Rotational levels of ⁹Be¹²¹Sb up to J = 60

For the ⁴Σ⁻ state of ⁹Be¹²¹Sb, with electron spin ignored, let ρ = r/(2.405 Å) > 0 be the scaled bond length and z = 1 − 1/ρ. At rotational quantum number J, in cm⁻¹,

H_J = 0.3475(−d²/dρ² + J(J + 1)/ρ²) + V, V = 140600z² − 165000z³ − 273000z⁴ − 487000z⁵ + 3600000z⁶.

The constant B = 0.3475 belongs to the reduced mass 8.387 u. V was fitted to B3LYP/def2-TZVPP energies from 2.08 to 3.00 Å (rms error 3 cm⁻¹ about its unrounded minimum) and made to keep a single well outside that range; the rounded numbers define H_J.

Bound the lowest eigenvalue E(J) for J ≤ 60, and the rotational constant B₀ = 0.3475⟨1/ρ²⟩ of the J = 0 state. All claims are about this model, not about experiment.

Bounds, including the coefficients of linear ones, the range of B₀'s percentage change and any figure marked "at least", are rounded outwards (lower ones down, upper ones up). Gaps and percentages come from the printed numbers.

By Sturm's theorem V ≥ 81800(z − 0.0005)² − 0.05 for all z < 1. The right side is Kratzer's potential, 81800/ρ² − 163518.2/ρ + 81718.17. Its 1/ρ² term joins the centrifugal one, leaving a Coulomb problem at any J. With g = 81800/0.3475 = 235395.683 and n = ½ + √(g + (J + ½)²),

E(J) ≥ 81800·0.9995²·(1 − g/n²) − 0.05.

At J = 0, n = 485.676188 and E ≥ 168.2; at J = 60, n = 489.433465 and E ≥ 1415.4. The curve 81000z², also under V and with its own g = 233093.525, gives a lower bound β on the next level when n is raised by 1.

Trial functions ρ^p exp(−bρ) have rational moments. For J = 0 take p = 631.9 and b = 630, so that (1263.8 − k)⟨zᵏ⁺¹⟩ = (3.8 − 2k)⟨zᵏ⟩ + k⟨zᵏ⁻¹⟩ and ⟨z⟩ = 0.00301, ⟨z²⟩ = 0.000796177, ⟨z³⟩ = 4.64×10⁻⁶, ⟨z⁴⟩ = 1.89×10⁻⁶, ⟨z⁵⟩ = 8.44×10⁻⁹ and ⟨z⁶⟩ = 7.45×10⁻⁹. The kinetic energy is 0.3475·630²/1262.8 = 109.220 and ⟨V⟩ = 111.942 − 0.766 − 0.515 − 0.004 + 0.027. The sum ε, rounded up below, is an upper bound, and with the variance σ² Temple's lower bound is ε − σ²/(β − ε).

J | Kratzer's bound | p | b | ε | σ² | β | Temple's bound
0 | 168.2 | 631.9 | 630 | 219.91 | 85.1 | 501 | 219.60
15 | 251.1 | 632.3 | 630 | 302.83 | 84.5 | 583.6 | 302.52
30 | 488.7 | 631.36 | 628 | 540.66 | 85.2 | 819.9 | 540.34
45 | 878.3 | 628.15 | 623 | 931.79 | 88.2 | 1207.4 | 931.46
60 | 1415.4 | 624.6 | 617 | 1473.53 | 91.7 | 1741.6 | 1473.17

At J = 60 the gap between the bounds, relative to the rotational energy 1254, is 4.6% with Kratzer's curve (200 ms) and 0.029% with Temple's (50 ms, given β). Mixing in the powers ρ^(p−2) to ρ^(p+2) gives [1473.44863, 1473.44897], or 2.7×10⁻⁵% (3 ms, given β, p and b), and with ρ^(p−4) to ρ^(p+4) the gap is 8.0×10⁻⁸% (7 ms). Those nine functions give 219.839767 ≤ E(0) ≤ 219.839768, 302.756796 ≤ E(15) ≤ 302.756797, 540.586716 ≤ E(30) ≤ 540.586718, 931.711404 ≤ E(45) ≤ 931.711406 and 1473.448924 ≤ E(60) ≤ 1473.448925.

H_J is linear in λ = J(J + 1), so E is a minimum of linear functions and concave in λ. It lies above the chord from λ = 0 to 3660, and below the line given by the J = 0 trial function, whose ⟨1/ρ²⟩ is 1260²/(1263.8·1262.8). For all 61 values of J at once,

219.839 + 0.342516λ ≤ E(J) ≤ 219.91 + 0.345687λ.

At J = 30 (λ = 930) this reads 538.37888 ≤ E ≤ 541.39891. The chord loses 2.2 there, against 52 for Kratzer's curve.

B₀ is the slope at λ = 0, so it lies between the slopes of the chords on either side. The operator is just as well defined for the unphysical λ = ±¼. Thirteen functions give E ≥ 219.753343812 at λ = −¼, E ≤ 219.839767781 at 0 and E ≥ 219.926191639 at ¼, so 0.34569543 ≤ B₀ ≤ 0.34569588. Zero-point motion thus changes the rotational constant of ⁹Be¹²¹Sb by −0.5194% to −0.5191%. Dunham's first-order estimate, with ω = 2√(0.3475·140600) and a₁ = −165000/140600 − 2, is B + 3B²(1 + a₁)/ω = 0.3457189, too high by at least 2.2×10⁻⁵.

Concavity also makes the rigid rotor E(0) + B₀λ an upper bound. Its certified excess, beside the usual centrifugal estimate (0.3475²/140600)λ², is:

J | excess | estimate
15 | [0.04987, 0.04999] | 0.049471
30 | [0.74979, 0.75023] | 0.74283
45 | [3.71790, 3.71884] | 3.6801
60 | [11.6361, 11.6378] | 11.505

At J = 60 the estimate is too low by at least 0.13.

Gaps and ratios use the printed bounds unless stated. Intermediate decimals and uncertified values are each rounded from full precision.